Which of P, Q, G, T1 and T2 are needed: 8 electrons in 7 orbitals of the singlet [CH]OO

The singlet CH₂O₂ (SMILES [CH]OO, with its heavy atoms numbered from the left). Bond lengths in Å: C–O2 1.24; O2–O3 1.48. We keep 8 electrons in 7 localized RHF/cc-pVDZ orbitals, and freeze the other 16. Filled in the mean field: 1 = sp(O2), 2 = σ(O2–O3), 3 = π(C–O2), 4 = sp(C). Empty: 5 = π*(C–O2), 6 = σ*(O2–O3), 7 = outer sp(O2). Outer orbitals lie beyond the valence shells.

H = Σ h_pq E_pq + ½ Σ (pq|rs)(E_pq E_rs − δ_qr E_ps), where E_pq = a_p†a_q + b_p†b_q, and a and b annihilate up and down electrons. Our bounds are for this finite model, defined by these rounded integrals, with h_pq = h_qp, (pq|rs) = (qp|rs) = (rs|pq) and all others zero. Repulsion integrals under 12 were replaced by their mean field. All energies are in millihartree.
h11 = −4731, h22 = −4278, h33 = −4340, h44 = −2949, h55 = −3108, h66 = −3506, h77 = −2597, h12 = −253, h14 = 62, h16 = −74, h17 = 757, h24 = −148, h26 = −769, h27 = −93, h35 = 514, h46 = −114, h47 = 55, h67 = −45
(11|11) = 926, (11|22) = 563, (11|33) = 674, (11|44) = 284, (11|55) = 405, (11|66) = 556, (11|77) = 735, (22|22) = 716, (22|33) = 535, (22|44) = 292, (22|55) = 353, (22|66) = 674, (22|77) = 475, (33|33) = 692, (33|44) = 350, (33|55) = 466, (33|66) = 517, (33|77) = 558, (44|44) = 630, (44|55) = 516, (44|66) = 289, (44|77) = 266, (55|55) = 575, (55|66) = 347, (55|77) = 358, (66|66) = 684, (66|77) = 472, (77|77) = 640
(12|12) = 40, (13|13) = 77, (15|15) = 24, (16|16) = 47, (17|17) = 162, (23|23) = 25, (26|26) = 220, (27|27) = 13, (35|35) = 102, (36|36) = 20, (37|37) = 23, (45|45) = 65, (46|46) = 15, (67|67) = 19
(11|12) = 15, (11|17) = −228, (11|24) = 26, (11|26) = 196, (11|27) = 18, (11|35) = −170, (11|46) = 34, (11|47) = −14, (22|12) = 45, (22|16) = 50, (22|17) = −105, (22|26) = 29, (22|27) = 15, (22|35) = −107, (22|46) = 45, (22|67) = 28, (33|12) = 13, (33|17) = −148, (33|24) = 23, (33|26) = 170, (33|27) = 21, (33|35) = −128, (33|46) = 19, (33|47) = −14, (33|67) = 12, (44|17) = −18, (44|26) = 35, (44|35) = 74, (44|46) = −53, (55|17) = −56, (55|24) = 13, (55|26) = 82, (55|35) = 45, (55|46) = −24, (66|12) = 28, (66|16) = 39, (66|17) = −114, (66|35) = −103, (66|46) = 47, (66|67) = 33, (77|17) = −145, (77|24) = 19, (77|26) = 140, (77|27) = 13, (77|35) = −124, (77|46) = 26
(12|16) = 41, (12|26) = 14, (12|35) = −12, (12|67) = −12, (13|15) = −42, (13|23) = 15, (13|36) = 12, (13|37) = −13, (13|57) = 12, (17|26) = −81, (17|27) = −12, (17|35) = 66, (17|67) = −12, (23|36) = 21, (24|26) = 28, (26|27) = 15, (26|35) = −56, (26|67) = −14, (34|45) = 22, (35|46) = −22

We want the energy E of the lowest singlet to within 2. In which order should the standard conditions be added, and which make others redundant? The variational 2-RDM (two-electron reduced density matrix) lower bound, or bootstrap, is a semidefinite program. Its unknowns are the one- and two-body moments (expectation values), and it minimizes ⟨H⟩ under conditions that the true state meets. The moments that it finds, the minimizer, need not be those of any state. They can be taken real, and averaged over spin rotations and the changes of orbitals' signs that leave H unchanged. They obey the sum rules ⟨N⟩ = 8, ⟨E_pq N⟩ = 8⟨E_pq⟩ and ⟨S²⟩ = 0, with ⟨b_p†a_q S₊⟩ = 0 since S₊ = Σ a_p†b_p annihilates a singlet. The usual conditions are ⟨O†O⟩ ≥ 0 for every O that removes two electrons (the P condition), adds two (Q) or moves one (G), and each splits into a singlet and a triplet block by the spin of O. We start with Q alone. We leave aside doublet T2, which is by far the largest block. At each step we try several further conditions, and keep the cheapest that meets the target, or else the cheapest that gains at least three quarters as much as the best.

For orbital 1, say, α1 = a1†a1, β1 = b1†b1, α1′ = 1 − α1, n1 = E11, m1 = 2 − n1, S1 is its spin, and s1 and d1 project on single and double occupation. A configuration lists the number of electrons in each orbital. The upper bound comes from a truncated configuration-interaction (CI) trial state, here multireference CISD (up to two electrons moved from 2222000 or 2022020), at −19204.287. Its main configurations, with their weights rounded down, are 2222000 94.2%, 2022020 2.1%, 2220200 1.0%, 2202200 0.57%, 2211110 0.35%, 2112110 0.26%. We build several such states with the help of full CI, which is affordable here, and pick one with a small error. Full CI also guides the search, by showing how much is left to gain. Numbers are computed in floating point unless they are called proved. Proved bounds are rounded outwards. Unproved energies and gains can be off by 1 in their last digit, as we round them so that they add up. Working uses the printed numbers, an expectation value given without working uses the unrounded moments, and a 0 may be a small number rounded.

Step 1. Q alone gives −21329.230, which leaves a gap of 2124.943. We show a few of the moments, rounded, in units of 10⁻³. We mostly pick ones that differ a lot from the trial state's, or that a test below depends on.
moment | meaning | trial state | minimizer
n6 | electrons in σ*(O2–O3) | 58 | 1996
n7 | electrons in outer sp(O2) | 9 | −837
m1n7 | holes in sp(O2) times electrons in outer sp(O2) | 13 | 313
n5n7 | electrons in π*(C–O2) times electrons in outer sp(O2) | 2 | 6086
S5·S7 | spin correlation of π*(C–O2) and outer sp(O2) | 0 | −2000
E53 | an electron from π(C–O2) to π*(C–O2) | 67 | −743
E71E53 | electrons from sp(O2) to outer sp(O2) and from π(C–O2) to π*(C–O2) | −91 | −1677
Against the trial state, the minimizer changes the terms of H that move no electrons by −1427.38. Among the others, it saves most on moving an electron from π(C–O2) to π*(C–O2) (−337.17), then two electrons from sp(O2) and π(C–O2) to π*(C–O2) and outer sp(O2) (−209.28), then an electron from sp(O2) to outer sp(O2) (−184.78).

To find the numbered tests, we scan thousands of simple inequalities at the minimizer, and pick a few that it breaks, favouring short ones with a large estimated gain.

(1) This tests a diagonal element of P on sp(O2) and outer sp(O2), with u = a1b7.
⟨u†u⟩ = ⟨α1β7⟩ = ⟨β7 − α1′β7⟩ = −419 − 78 = −497, which is impossible. The trial state gives 2.3.

(2) This tests a diagonal element of G on outer sp(O2), with u = α7.
⟨u†u⟩ = ⟨α7⟩ = −419, which is impossible. The trial state gives 4.3.

Erdahl's T1 condition is ⟨O†O + OO†⟩ ≥ 0 for any sum O of products of three annihilators. The three-body terms cancel. T2 is like T1, but for products of a creator followed by two annihilators. Doublet or quartet limits O to that spin.
A condition's cost is its number of Lagrange multipliers: one for an equation or inequality, and r(r + 1)/2 for each spin block with r rows, which makes 3724 for P, Q and G. Its least eigenvalue is that of its matrix at the current minimizer, in the moments' units, with a row for each distinct product of operators. Its gain is the rise in the bound when we add it and solve again.
condition | cost | least eigenvalue | gain
singlet P | 406 | −1986 | 1678.797
triplet P | 231 | −500 | 1201.669
singlet G | 1225 | −5973 | 2103.560
triplet G | 1225 | −2986 | 1848.490
doublet T1 | 6328 | −1993 | 1777.063
quartet T1 | 630 | −500 | 1206.675
quartet T2 | 10878 | −2986 | 1534.164
We keep singlet P, and the gap falls to 446.146.

Step 2.
moment | meaning | trial state | minimizer
m4 | holes in sp(C) | 27 | 616
n6 | electrons in σ*(O2–O3) | 58 | 653
S4·S7 | spin correlation of sp(C) and outer sp(O2) | 0 | 165
E71 | an electron from sp(O2) to outer sp(O2) | −1 | 63
E74E67 | electrons from sp(C) to outer sp(O2) and from outer sp(O2) to σ*(O2–O3) | 0 | 1134
With K = n5 + n6 + n7 electrons excited, ⟨K(K − 1)⟩/⟨K⟩ would be 1 for double excitations alone. It is 1.02 in the trial state and 2.40 in the minimizer, whose excitations come in larger bunches.

(3) This tests the amplitude for moving an electron from sp(C) to σ*(O2–O3) with the G operators u = a4†a7, v = b4†b7 and w = b6†b7.
⟨u†u⟩ = ⟨α4′α7⟩ = −214, which is already impossible
⟨v†v⟩ = ⟨β4′β7⟩ = −214, which is already impossible
⟨w†w⟩ = ⟨β6′β7⟩ = ⟨β7 − β6β7⟩ = 18 − (−15) = 33
⟨u†v⟩ = ⟨a4†b7†b4a7⟩ = −110
⟨u†w⟩ = ⟨a7†b6†b7a4⟩ = 188
⟨v†w⟩ = ⟨−b6†b4β7⟩ = 379
For O = u + v − w, ⟨O†O⟩ = −214 + (−214) + 33 + 2(−110) − 2(188) − 2(379) = −1749, which is impossible. The trial state gives 3.8.

(4) W = 2 S3·S7 − S4·S7 vanishes unless outer sp(O2) has an unpaired electron. If only orbital 3 has one too, W ≥ −3/2, and if only 4 has, W ≥ −¼. If both have, W is ¼ in the quartet and −¼ ± ½√7 in the doublets. So, rounding down, W ≥ −(13/8) s7.
⟨(13/8) s7 + 2 S3·S7 − S4·S7⟩ = (13/8)(4) + 2(−71) − 165 = −300.5, which is impossible. The trial state gives 7.2.

condition | cost | least eigenvalue | gain
triplet P | 231 | −322 | 152.011
singlet G | 1225 | −1120 | 432.725
triplet G | 1225 | −282 | 178.958
doublet T1 | 6328 | −546 | 384.174
quartet T1 | 630 | −403 | 254.180
quartet T2 | 10878 | −594 | 380.867
We keep singlet G, and the gap falls to 13.421.

Step 3. The unit is now 10⁻⁴.
moment | meaning | trial state | minimizer
d7 | outer sp(O2) doubly occupied | 22 | 61
m1n7 | holes in sp(O2) times electrons in outer sp(O2) | 125 | 265
n5n6 | electrons in π*(C–O2) times electrons in σ*(O2–O3) | 85 | 622
S4·S6 | spin correlation of sp(C) and σ*(O2–O3) | −30 | −163
E71² | a pair from sp(O2) to outer sp(O2) | −888 | −1497
⟨K(K − 1)⟩/⟨K⟩ is 1.95, against 1.02 in the trial state.

(5) This tests a diagonal element of T2 on sp(O2) and outer sp(O2), with u = b7†a1a7, writing (u,v) for ⟨u†v + vu†⟩.
(u,u) = ⟨α1α7β7′ + α1′α7′β7⟩ = ⟨α7 − α1′α7 + α1′β7 − α7β7⟩ = 53 − 81 + 51 − 61 = −38, which is impossible. The trial state gives 0.7.

(6) This tests the spins and occupations of sp(O2), π(C–O2) and outer sp(O2) with the T1 operators u = a1a3b7 and v = b1a3a7.
(u,u) = ⟨α1α3β7 + α1′α3′β7′⟩ = ⟨β7 + α1′α3′ − α1′β7 − α3′β7⟩ = 53 + 9 − 51 − 24 = −13, which is already impossible
(v,v) = ⟨β1α3α7 + β1′α3′α7′⟩ = ⟨α7 + β1′α3′ − β1′α7 − α3′α7⟩ = 53 + 10 − 51 − 16 = −4, which is already impossible
(u,v) = ⟨−a1†b7†b1a7⟩ = −30
For O = u + v, (O,O) = −13 + (−4) + 2(−30) = −77, which is impossible. The trial state gives 2.1.

condition | cost | least eigenvalue | gain
triplet P | 231 | −29 | 2.058
triplet G | 1225 | −131 | 5.621
doublet T1 | 6328 | −112 | 8.742
quartet T1 | 630 | −38 | 2.994
quartet T2 | 10878 | −166 | 9.126
We keep doublet T1, and the gap falls to 4.679.

Step 4.
moment | meaning | trial state | minimizer
d5 | π*(C–O2) doubly occupied | 172 | 226
m4n6 | holes in sp(C) times electrons in σ*(O2–O3) | 66 | 235
n5n6 | electrons in π*(C–O2) times electrons in σ*(O2–O3) | 85 | 276
S3·S5 | spin correlation of π(C–O2) and π*(C–O2) | −82 | −107
E53 | an electron from π(C–O2) to π*(C–O2) | 666 | 693
Against the trial state, the minimizer changes the terms of H that move no electrons by +11.24. Among the others, it saves most on moving an electron from π(C–O2) to π*(C–O2) (−2.49), then a pair from π(C–O2) to π*(C–O2) (−2.03), then a pair from sp(C) to π*(C–O2) (−1.48).
⟨K(K − 1)⟩/⟨K⟩ is 1.36, against 1.02 in the trial state.

(7) This tests a diagonal element of T2 on π(C–O2) and π*(C–O2), with u = b5†a3a5.
(u,u) = ⟨α3α5β5′ + α3′α5′β5⟩ = ⟨α5 − α3′α5 + α3′β5 − α5β5⟩ = 283 − 147 + 76 − 226 = −14, which is impossible. The trial state gives 0.4.

(8) This tests the spins and occupations of π(C–O2) and π*(C–O2) with the G operators u = b3†a3 and v = b5†a5.
⟨u†u⟩ = ⟨α3β3′⟩ = ⟨β3′ − α3′β3′⟩ = 148 − 84 = 64
⟨v†v⟩ = ⟨α5β5′⟩ = ⟨α5 − α5β5⟩ = 283 − 226 = 57
⟨u†v⟩ = ⟨−a3†b5†b3a5⟩ = −71
For O = u + v, ⟨O†O⟩ = 64 + 57 + 2(−71) = −21, which is impossible. The trial state gives 0.8.

condition | cost | least eigenvalue | gain
triplet P | 231 | −2.0 | 0.044
triplet G | 1225 | −19 | 0.748
quartet T1 | 630 | −4.3 | 0.133
quartet T2 | 10878 | −24 | 1.290
The last addition has cut the gain of triplet P from 2.058 to 0.044. We keep quartet T2, and the gap falls to 3.389.

In one more step we solve with 3 conditions, but the one that we would keep narrows the gap by under 1%. We stop without it.

The bound falls short of the target.

T2′ extends T2 by letting each of its two squares add its own single annihilators, on any of the same orbitals, to O.
We are left with singlet Q, triplet Q, singlet P, singlet G, doublet T1 and quartet T2, which cost 19474 and leave 3.389. For comparison, P, Q and G leave 7.303, and all nine blocks leave 3.372. Adding all of T2′ to those, at a cost of 74781, would leave 1.789.

For the conditions that we kept, the Lagrange multipliers write H as a constant plus terms with nonnegative expectation values (a sum-of-squares certificate, too long to print). Rounding them and the trial state, checking in exact arithmetic and rounding the result outwards proves −19207.676 ≤ E ≤ −19204.286.
Evaluating the certificate in the trial state shows where the remaining gap is, rounded so as to add up: 0.369 in singlet Q, 0.061 in triplet Q, 0.115 in singlet P, 1.930 in singlet G, 0.454 in doublet T1 and 0.460 in quartet T2. Full CI gives −19205.846, so 1.559 of the gap is the trial state's own error.